Two strictly correlated electrons in a dome-shaped dot with a dome-shaped core

In the continuous plane, two electrons have a density ρ that is the sum of a part ∝ (1 − r²/4)³ for r < 2, holding 1, and a part ∝ (1 − r²/100) for r < 10, holding 1. Pairs at distance d repel with w = 1/d − 1/√(d² + 4). V is the least mean repulsion of any plan, a joint distribution of the two positions with density ρ.

Bounds on the repulsion are rounded outwards (lower ones down, upper ones up). Gaps come from the printed numbers.

The distance is at most r₁ + r₂, with equality on opposite sides of the centre. Its mean is therefore at most ∫rρ ≈ 1·0.8127 + 1·(16/3) ≈ 6.146, and as w is falling and convex, V ≥ w(∫rρ) ≥ 0.0079. Convexity also makes it best to match small radii with large ones, since swapping partners brings two distances closer together whenever one pair has both larger radii. With N(r) the mean number within r, the optimal plan has N(r₁) = t and N(r₂) = 2 − t, for t uniform in (0, 1). The two radii meet at r = 1.48.

To bound its energy, cut t into K equal slices. Since w is convex, a pair's mean repulsion in a slice is at least w at its mean distance (Jensen), and at most the chord of w there, drawn across all distances that the positions' ranges allow (w at the least, if they are unbounded). For K = 5, with the chords from unrounded radii:
t | inner radius | outer radius | mean distance | repulsion ≥ | ≤
0 to 0.2 | 0 to 0.460 | 7.43 to 10.0 | 0.302 + 8.35 | 0.0029 | 0.0035
0.2 to 0.4 | 0.460 to 0.683 | 6.06 to 7.43 | 0.575 + 6.73 | 0.0048 | 0.0052
0.4 to 0.6 | 0.683 to 0.888 | 4.75 to 6.06 | 0.785 + 5.41 | 0.0078 | 0.0085
0.6 to 0.8 | 0.888 to 1.12 | 3.25 to 4.75 | 0.9980 + 4.027 | 0.0141 | 0.0164
0.8 to 1 | 1.12 to 1.48 | 1.48 to 3.25 | 1.2720 + 2.2734 | 0.0363 | 0.0520

Averaging over the slices, with the last upper bound standing for V in gap/V:
K | V ≥ | V ≤ | gap/V | time
1 | 0.0079 | 0.1474 | 1001% | <0.01 s
2 | 0.0110 | 0.0325 | 154% | <0.01 s
5 | 0.01318 | 0.01712 | 28% | <0.01 s
20 | 0.013892 | 0.014148 | 1.8% | 0.02 s
100 | 0.0139328 | 0.0139433 | 0.075% | 0.08 s
500 | 0.01393443 | 0.01393488 | 0.0032% | 0.4 s

The dual certificate is the Kantorovich potential u, with u′(r) = w′(r + f), where f is the partner's radius, and u(∞) = 0. Then u(r₁) + u(r₂) − w(d) is greatest on the plan, where it equals 0.0894, so V = ∫ρu − 0.0894. Uncertified values:
r | N(r) | f | w(r + f) | u(r) | u(f)
0.099 | 0.010 | 9.49 | 0.0022 | 0.0893 | 0.0023
0.22 | 0.048 | 8.83 | 0.0026 | 0.0893 | 0.0028
0.39 | 0.147 | 7.85 | 0.0034 | 0.0891 | 0.0037
0.58 | 0.303 | 6.70 | 0.0049 | 0.0888 | 0.0055
0.73 | 0.446 | 5.76 | 0.0068 | 0.0884 | 0.0078
0.89 | 0.602 | 4.73 | 0.0103 | 0.0878 | 0.0119
1.1 | 0.787 | 3.357 | 0.0197 | 0.0861 | 0.0230
1.3 | 0.922 | 1.99 | 0.0442 | 0.0819 | 0.0517
1.7 | 1.051 | 1.351 | 0.0536 | 0.0632 | 0.0799
4 | 1.294 | 1.00 | 0.0143 | 0.0166 | 0.0871
6.1 | 1.606 | 0.677 | 0.0060 | 0.0069 | 0.0886
7.8 | 1.847 | 0.399 | 0.0035 | 0.0038 | 0.0891